An off-centre donor in a parabolic wire and a parallel magnetic field

The confinement has ω_x = 0.25 and ω_y = 0.25, and B = 1 lies along z. In effective atomic units and without spin, H = ½(p + A)² + 0.03125(x − 1)² + 0.03125y² − 1/r, with A = (−½y, ½x, 0). Enclose E, the lowest level with even parity under z → −z, in the 3D continuum.

Bounds, including intermediate ones, are rounded outwards (lower ones down, upper ones up). Gaps and percentages come from the printed numbers.

Expanded, H = H₀ − 1/r with H₀ = ½p² + (5/32)ρ² − 0.0625x + ½L_z + 0.03125, where ρ² = x² + y². Its normal modes have Ω⁴ − 1.125Ω² + 1/256 = 0, or Ω = 0.05902 and 1.059, and motion along z is free. So its spectrum in the sector starts at E₀ ≈ 0.5590.

By the diamagnetic inequality, 0.45(p + A)² − 1/r ≥ −0.5/0.9. The rest of H is at least 0.0935, so E ≥ −0.4621. Giving 0.09p² to the attraction puts its level n = 1 at −0.5/0.18. Then H₀ − 0.09p² has Ω⁴ − 1.0125Ω² + 3.90625e-5 = 0, or Ω = 0.0062114 and 1.0062; and a classical minimum of −0.225, so it's at least 0.2812. Together, E ≥ −2.4966. From above, the trial function e^(−λr) with nℓ, m = 1s, 0 has ⟨H⟩ = 0.5λ² − λ + 0.03125 + 0.3125/λ², and λ = 1.3 gives E ≤ −0.2388.

To prove E ≥ ε, show that H − ε has no negative eigenvalue. For a share t of the kinetic energy, write H − ε = [t(p² + λ²)/2 − 1/r] + W. The bracket is diagonal in the Sturmians, which are Coulomb functions with the common exponent λ and ⟨1/r⟩ = 1. Its entries are tλn − 1, with n = radial nodes + ℓ + 1, so only the first few are negative. If W ≥ 0, then W ≥ WP(PWP)⁻¹PW for any projector P (Aronszajn), and with P on a few Sturmians that leaves a finite matrix. For one function φ, with w = ⟨s, Wφ⟩ on each Sturmian s, the determinant changes sign, so that one negative eigenvalue is lifted, if ⟨φ, Wφ⟩ + Σw²/(tλn − 1) < 0. Sturmians left out of a table have w = 0.

Take t = 0.16, λ = 4 and ε = −0.91. Then H₀ − 0.08p² has Ω⁴ − 1.025Ω² + 0.00015625 = 0, or Ω = 0.0123475 and 1.01235; and a classical minimum of −0.1, so it's at least 0.41234. That is at least ε + tλ²/2 = 0.37, so W ≥ 0. For the single Sturmian φ with nℓ, m = 1s, 0, which L_z annihilates,
  Wφ = [3.36/r − 7.05875 + (5/32)ρ² − 0.0625x]φ.
The table has each operator's element between s and φ at λ = 1. By scaling, w is their sum with the weights −7.05875/4 ≈ −1.7647, 0.15625/4³ ≈ 0.0024414 and −0.0625/4² ≈ −0.0039063, plus 3.36 for s = φ.
s (nℓ, m) | overlap | ρ² | x | w | tλn − 1 | w²/(tλn − 1)
1s, 0 | 1 | 2 | 0 | 1.6002 | −0.36 | −7.1129
2s, 0 | −√2/2 | −3√2 | 0 | 1.2375 | 0.28 | 5.4693
2p, 1 | 0 | 0 | −1 | 0.0039063 | 0.28 | 5.45e-5
2p, −1 | 0 | 0 | 1 | −0.0039063 | 0.28 | 5.45e-5
3s, 0 | 0 | 2√3 | 0 | 0.0084573 | 0.92 | 7.77e-5
3p, 1 | 0 | 0 | 1/2 | −0.0019532 | 0.92 | 4.15e-6
3p, −1 | 0 | 0 | −1/2 | 0.0019532 | 0.92 | 4.15e-6
3d, 0 | 0 | −√6 | 0 | −0.0059802 | 0.92 | 3.89e-5
4s, 0 | 0 | −1 | 0 | −0.0024414 | 1.56 | 3.82e-6
4d, 0 | 0 | 1 | 0 | 0.0024414 | 1.56 | 3.82e-6
The last column and ⟨φ, Wφ⟩ = 1.6002 add up to −0.043 < 0. That lifts the bracket's only negative entry, so E ≥ −0.91.

A mixture φ = Σ c·s does better, at t = 0.17, λ = 3 and ε = −0.5. Then H₀ − 0.085p² has Ω⁴ − 1.01875Ω² + 8.789e-5 = 0, or Ω = 0.0092887 and 1.0093; and a classical minimum of −17/120, so it's at least 0.36762. That covers ε + tλ²/2 = 0.265. With ⟨X⟩ for ⟨s, Xφ⟩ at λ = 3,
  w = ⟨s, Wφ⟩ = 2.49·n·c − 3.96875⟨1⟩ + 0.15625⟨ρ²⟩ − 0.0625⟨x⟩, as L_z annihilates φ.
s (nℓ, m) | c | ⟨1⟩ | ⟨ρ²⟩ | ⟨x⟩ | w | tλn − 1 | w²/(tλn − 1)
1s, 0 | 8 | 3.374 | 1.064 | 0 | 6.696 | −0.49 | −91.50
2s, 0 | −3 | −3.88562 | −2.81263 | 0 | 0.04158 | 0.02 | 0.086
2p, 1 | 0 | 0 | 0 | −1.596 | 0.09975 | 0.02 | 0.50
2p, −1 | 0 | 0 | 0 | 1.596 | −0.09975 | 0.02 | 0.50
3s, 0 | 0 | 1.225 | 3.204 | 0 | −4.361 | 0.53 | 35.88
3p, 1 | 0 | 0 | 0 | 1.3873 | −0.08671 | 0.53 | 0.014
3p, −1 | 0 | 0 | 0 | −1.3873 | 0.08671 | 0.53 | 0.014
3d, 0 | 0 | 0 | −1.688 | 0 | −0.2638 | 0.53 | 0.13
4s, 0 | 0 | 0 | −1.711 | 0 | −0.2673 | 1.04 | 0.069
4p, 1 | 0 | 0 | 0 | −0.3727 | 0.02329 | 1.04 | 5.2e-4
4p, −1 | 0 | 0 | 0 | 0.3727 | −0.02329 | 1.04 | 5.2e-4
4d, 0 | 0 | 0 | 1.239 | 0 | 0.1936 | 1.04 | 0.036
5s, 0 | 0 | 0 | 0.3514 | 0 | 0.05491 | 1.55 | 0.0019
5d, 0 | 0 | 0 | −0.2940 | 0 | −0.04594 | 1.55 | 0.0014
Here Σ cw = 53.44 and the last column sums to −54.27. Their total is negative, so E ≥ −0.5.

Now P takes all Sturmians with n ≤ N. The upper bound is Rayleigh–Ritz's in the same shells, with its own λ, and both are checked in interval arithmetic.
N | functions | λ | t | lower | upper | gap/binding | seconds, given λ
1 | 1 | 4 | 0.16 | −0.90 | −0.238 | 0.80 | 0.03
2 | 4 | 2 | 0.19 | −0.44 | −0.256 | 0.22 | 0.04
3 | 10 | 2.5 | 0.18 | −0.299 | −0.2681 | 0.037 | 0.04
5 | 35 | 2.5 | 0.179 | −0.2717 | −0.27021 | 0.0018 | 0.08
7 | 84 | 2.5 | 0.17 | −0.270437 | −0.270359 | 9.4e-5 | 0.09
10 | 220 | 2.5 | 0.17 | −0.2703733 | −0.27037185 | 1.7e-6 | 0.4
14 | 560 | 2.5 | 0.17 | −0.270372136 | −0.270372123 | 1.6e-8 | 3
With E₀ ≈ 0.5590169944, the binding energy obeys 0.829389117 ≤ E₀ − E ≤ 0.829389131, and relative gaps use its lower end. The earlier lower bounds fall short of the best upper one by 23% (diamagnetic inequality), 268% (shared kinetic energy), 77% (one-function projection) and 28% (mixture).

Perturbation theory from −1/2 adds 0.34375 at first order, and −0.3499 (ℓ = 0), −9/1024 (ℓ = 1) and −125/1536 (ℓ = 2) at second order. Its total, −0.596, is below the best lower bound by 39% of the binding energy.

Keeping only the lowest angular momenta, at N = 7 and the same λ, with t searched afresh:
max ℓ | its weight in ψ at N = 14 (uncertified) | lower | upper
0 | 0.9863 | none found | −0.258
1 | 0.0052 | −0.296 | −0.2610
2 | 0.0081 | −0.2716 | −0.26982
3 | 1.6e-4 | −0.27120 | −0.26999
4 | 2.0e-4 | −0.270471 | −0.270329

The best Ritz function's moments (uncertified), with the first trial's in brackets, are ⟨1/r⟩ ≈ 1.22 (1.30), ⟨x²⟩ ≈ 0.517 (0.592), ⟨y²⟩ ≈ 0.503 (0.592), ⟨z²⟩ ≈ 0.727 (0.592), ⟨x⟩ ≈ 0.0912 (0) and ⟨L_z⟩ ≈ −0.00448 (0).

Varying B:
B | E₀ | binding at least | at most
0.35 | 0.3052 | 0.70345 | 0.70346
0.7 | 0.4301 | 0.76973 | 0.76975
1 | 0.5590 | 0.82938 | 0.82939
1.4 | 0.7433 | 0.90380 | 0.90382

The sector's lowest level of H + gx is concave in g, and its slope is the mean ⟨x⟩. So the chords between lower bounds at ±g and E ≤ −0.270372123 enclose that mean.
g | lower at g | lower at −g | mean ≥ | ≤
0.02 | −0.268846016 | −0.272496999 | 0.076 | 0.107
0.002 | −0.270192822 | −0.270557433 | 0.0896 | 0.0927
0.0002 | −0.270353936 | −0.270390396 | 0.09093 | 0.09137